Lower bounds from smaller clusters, for a biexciton with hole masses 3 and 1 and electron masses 2 and 1

Four point charges move in continuous three-dimensional space, with H = Σ pᵢ²/2mᵢ + Σᵢ<ⱼ qᵢqⱼ/rᵢⱼ and ħ = 1. Particles 1 to 4 have charges +1, −1, +1, −1 and masses 3, 2, 1, 1. E is the bottom of the spectrum, at zero total momentum. Labels such as 12 name groups of particles. Bound E by splitting H.

Bounds are rounded outwards (lower ones down, upper ones up). Gaps, and percentages of them, come from the printed numbers.

If H is split into pieces, E is at least the sum of their ground energies. An attraction −g/r with kinetic energy νk²/2, where the momentum k is conjugate to the separation, has the ground energy −g²/(2ν). An isolated pair has ν = 1/mᵢ + 1/mⱼ:
attracting pairs | g | ν | energy alone
12 | 1 | 5/6 | −0.6
14 | 1 | 4/3 | −0.375
23 | 1 | 1.5 | −1/3
34 | 1 | 2 | −0.25

Drop the repulsions (13, 24) and divide each particle's kinetic energy equally among its attractions. Rounded down, the pairs get ν₁₂ = 5/12; ν₁₄ = 2/3; ν₂₃ = 0.75; ν₃₄ = 1, so E ≥ −½[1/(5/12) + 1/(2/3) + 1/0.75 + 1/1] ≥ −3.1167. Better, particle 1 gives 0.78 to 12 and 0.22 to 14; 2 gives 0.9 to 12 and 0.1 to 23; 3 gives 0.66 to 23 and 0.34 to 34; 4 gives 0.63 to 14 and 0.37 to 34. Then ν₁₂ = ν₂₃ = ν₃₄ = 0.71; ν₁₄ = 0.7033, and E ≥ −½[3 × 1/0.71 + 1/0.7033] ≥ −2.8237.

At zero total momentum p₁ can be eliminated, and any combination Σcₙpₙ with cⱼ − cᵢ = 1 (and c₁ = 0) is conjugate to the separation of i and j. A semidefinite program picks
k₁₂ = p₂ + 0.539p₃ + 0.324p₄, ν₁₂ = 0.737
k₁₄ = 0.18p₂ + 0.365p₃ + p₄, ν₁₄ = 0.991
k₂₃ = −0.229p₂ + 0.771p₃ + 0.167p₄, ν₂₃ = 1.046
k₃₄ = −0.084p₂ − 0.555p₃ + 0.445p₄, ν₃₄ = 1.184
To three decimals, Σνk² is 0.832p₂² + 1.333p₃² + 1.332p₄² + 0.666p₂·p₃ + 0.666p₂·p₄ + 0.665p₃·p₄, and twice the kinetic energy is 0.833p₂² + 1.333p₃² + 1.333p₄² + 0.667p₂·p₃ + 0.667p₂·p₄ + 0.667p₃·p₄. Unrounded, the latter minus the former is positive semidefinite. So E ≥ −½[1/0.737 + 1/0.991 + 1/1.046 + 1/1.184] ≥ −2.0833.

A triple can also keep part of a repulsion. Each takes a positive part of the kinetic form, which fixes its three ν (rounded here, with their shares of the isolated values; the rest of each is spent in triples that lack that pair). Its energy is at least inf (hφ)/φ for its Hamiltonian h and any φ > 0 (Barta). Here log φ is a polynomial of 255 terms in compactified distances, and Bernstein expansions verify the infimum. With optimized shares:
124: potential −0.52/r₁₂ − 0.71/r₁₄ + 0.67/r₂₄, with ν₁₂ = 0.4203 (50%), ν₁₄ = 0.7533 (56%), ν₂₄ = 0.3125 (21%). Its pair 14 alone would have −0.3346, and the triple is above −0.33749.
123: potential −0.48/r₁₂ − 0.69/r₂₃ + 0.65/r₁₃, with ν₁₂ = 0.4083 (49%), ν₂₃ = 0.7995 (53%), ν₁₃ = 0.1956 (15%). Its pair 23 alone would have −0.2977, and the triple is above −0.29984.
234: potential −0.31/r₂₃ − 0.49/r₃₄ + 0.33/r₂₄, with ν₂₃ = 0.5799 (39%), ν₃₄ = 0.9054 (45%), ν₂₄ = 0.0733 (4.9%). Its pair 34 alone would have −0.1326, and the triple is above −0.14035.
134: potential −0.29/r₁₄ − 0.51/r₃₄ + 0.35/r₁₃, with ν₁₄ = 0.4933 (37%), ν₃₄ = 0.9263 (46%), ν₁₃ = 0.0889 (6.7%). Its pair 34 alone would have −0.1404, and the triple is above −0.14136.
So E ≥ −0.33749 − 0.29984 − 0.14035 − 0.14136 ≥ −0.9191.

Alternatively, keep all six forces. At each distance R of its nuclei, a hydrogen molecule's electrons lie above the clamped curve W(R), which includes 1/R and is bounded below separately. Let −ε(s) be the resulting lower bound on the nuclear motion sk²/2 + W, so that ε(0) = 1.1746. Let 2 and 4 play the molecule's electrons, with an inverse mass of at least a = 0.5, and keep only the relative motion of 1 and 3, whose inverse masses, rounded down, add up to ν = 1.3333. Scaling gives s = ν/a ≥ 2.6, and E ≥ −ε/a = −1.0118/0.5 ≥ −2.0236. Better, give a share θ of the whole potential to this molecule, with a = 0.5, and the rest to a second, of opposite charges, in which 1 and 3 play the electrons, with inverse mass b = 0.3333. What is left lets the nuclei vibrate with s = (1.3333 − 2b)/a ≥ 1.3 and (1.5 − 2a)/b ≥ 1.5. So E ≥ −1.0118θ²/a − 1.0118(1 − θ)²/b, whose maximum, near θ = 0.600, is at least −1.2143. The value ε = 1.0118 isn't set by the well, but is all that is proved about W beyond R = 170.

From above, the separately calculated fragments 12 + 34 give E ≤ −0.8500, which 200 correlated Gaussians don't improve. Relative to that energy:
pieces | E ≥ | gap | seconds
pairs, equal shares | −3.1167 | 267% | –
pairs, tuned shares | −2.8237 | 232% | –
pairs, mixed momenta | −2.0833 | 145% | 0.05
triples | −0.9191 | 8.1% | 140
one hydrogen molecule | −2.0236 | 138% | –
two hydrogen molecules | −1.2143 | 43% | –
Thus −0.9191 ≤ E ≤ −0.8500, from the row for triples. Triples close 94% of the gap that pairs leave.

The rest is uncertified. The triples' own trial energies add up to −0.9127, so up to about 9.3% of their gap comes from bounding them, and the rest from the splitting. With the repulsions dropped, the best triples would give about −2.03. The last column is the loss, relative to |E|, of the best splitting without that triple and its copies.
triple | loss without it
124 | 26%
123 | 25%
234 | 11%
134 | 12%